Two proposed lower bounds for masses 3, 1 and 4 and charges −1, −1/2 and 8

In the 3D continuum (ħ = 1), three particles with masses 3, 1 and 4 and charges −1, −1/2 and 8 have
H = p₁²/6 + p₂²/2 + p₃²/8 + 1/(2r₁₂) − 8/r₁₃ − 4/r₂₃.
E is the bottom of the spectrum at zero total momentum.
Test these claims.
(a) With reduced masses the bare state is exp(−96r₁₃/7 − 3.2r₂₃), where ⟨r₁₂⟩ ≤ 0.4850. Bazley's projection gives E ≥ −2144/35 + min((1/2)/0.4850, 4.8).
(b) Particle 1 has at least −384/7, and screens particle 2's attraction from 4 to 7/2, so E ≥ −384/7 − 0.8·(7/2)²/2.

Final and intermediate bounds are rounded outwards (lower ones down, upper ones up) unless marked otherwise, with their coefficients rounded in the safe direction and the masses around a fixed centre up. The gap comes from the printed bounds.

1. A trial state. Any state's mean energy bounds E from above. Put r₁₂ = x + y, r₁₃ = x + z, r₂₃ = y + z, with volume r₁₂r₁₃r₂₃ dx dy dz. For the weight exp(−αx − βy − γz), let Π = αβγ. In units of 1/Π³, the overlap (the integral of 1) is 2(α + β + γ)(αβ + αγ + βγ) − 4Π, and the integral of 1/r₁₂ is 2α²β² + (α + β + γ)Π. By parts, ψ = e^(−F) has ⟨p²⟩ = ⟨∇²F⟩/2. Take ψ = exp(−r₁₂/2 − 13r₁₃/2 − r₂₃).
ψ² has (α, β, γ) = (14, 3, 15), Π = 630 and overlap 2·32·297 − 4·630 = 16488. 1/r₁₂ gives 2·42² + 20160 = 23688, 1/r₁₃ gives 2·210² + 20160 = 108360 and 1/r₂₃ gives 2·45² + 20160 = 24210.
Then p₁² gives (1/2)·23688 + (13/2)·108360 = 716184, p₂² gives (1/2)·23688 + 24210 = 36054 and p₃² gives (13/2)·108360 + 24210 = 728550. The kinetic energy is (1/6)·716184 + (1/2)·36054 + (1/8)·728550 = 913839/4 and the net attraction is −(1/2)·23688 + 8·108360 + 4·24210 = 951876.
Multiplying the exponents by λ gives ⟨H⟩ ≤ 13.8562λ² − 57.7314λ. At λ ≈ 2.083, E ≤ −57.7314²/(4·13.8562) ≤ −60.133.

2. A bound that holds. Since p₃² = (p₁ + p₂)² = 5p₁²/8 − 5p₂²/3 + (8/3)((3/8)p₁ + p₂)², the kinetic energy is at least that of masses 2.05 and 12/7 around a fixed centre. Without 1/(2r₁₂) the ground state is exp(−16.4r₁₃ − 48r₂₃/7), at −65.6 − 96/7 = −2776/35, and the next level is 72/7 higher. The bare ground state has ⟨r₁₂⟩ = 3/32.8 + 3/(96/7) − (3·16.4² + 7·16.4·(48/7) + 3·(48/7)²)/(2·(814/35)³) ≤ 0.2413, so by Cauchy–Schwarz 1/(2r₁₂) is at least (1/2)/0.2413 times its projector. That lifts this one state and leaves the next level where it is.
E ≥ −2776/35 + min((1/2)/0.2413, 72/7) ≥ −77.243.

3. The claims.
(a) comes to about −60.226, which the bounds here don't decide. The argument fails. That state isn't an eigenfunction without repulsion. The term (1/4)p₁·p₂ takes both signs, and a correlated state can make it negative.
(b) comes to −59.758 (rounded down), and is false: the trial state lies at least 0.375 below it. By Newton's theorem 1/(2r₂₃) is the most that a spherical cloud can repel, so this is an upper bound.

Result: −77.243 ≤ E ≤ −60.133. The gap is 28.5% of the trial state's total binding, 60.133.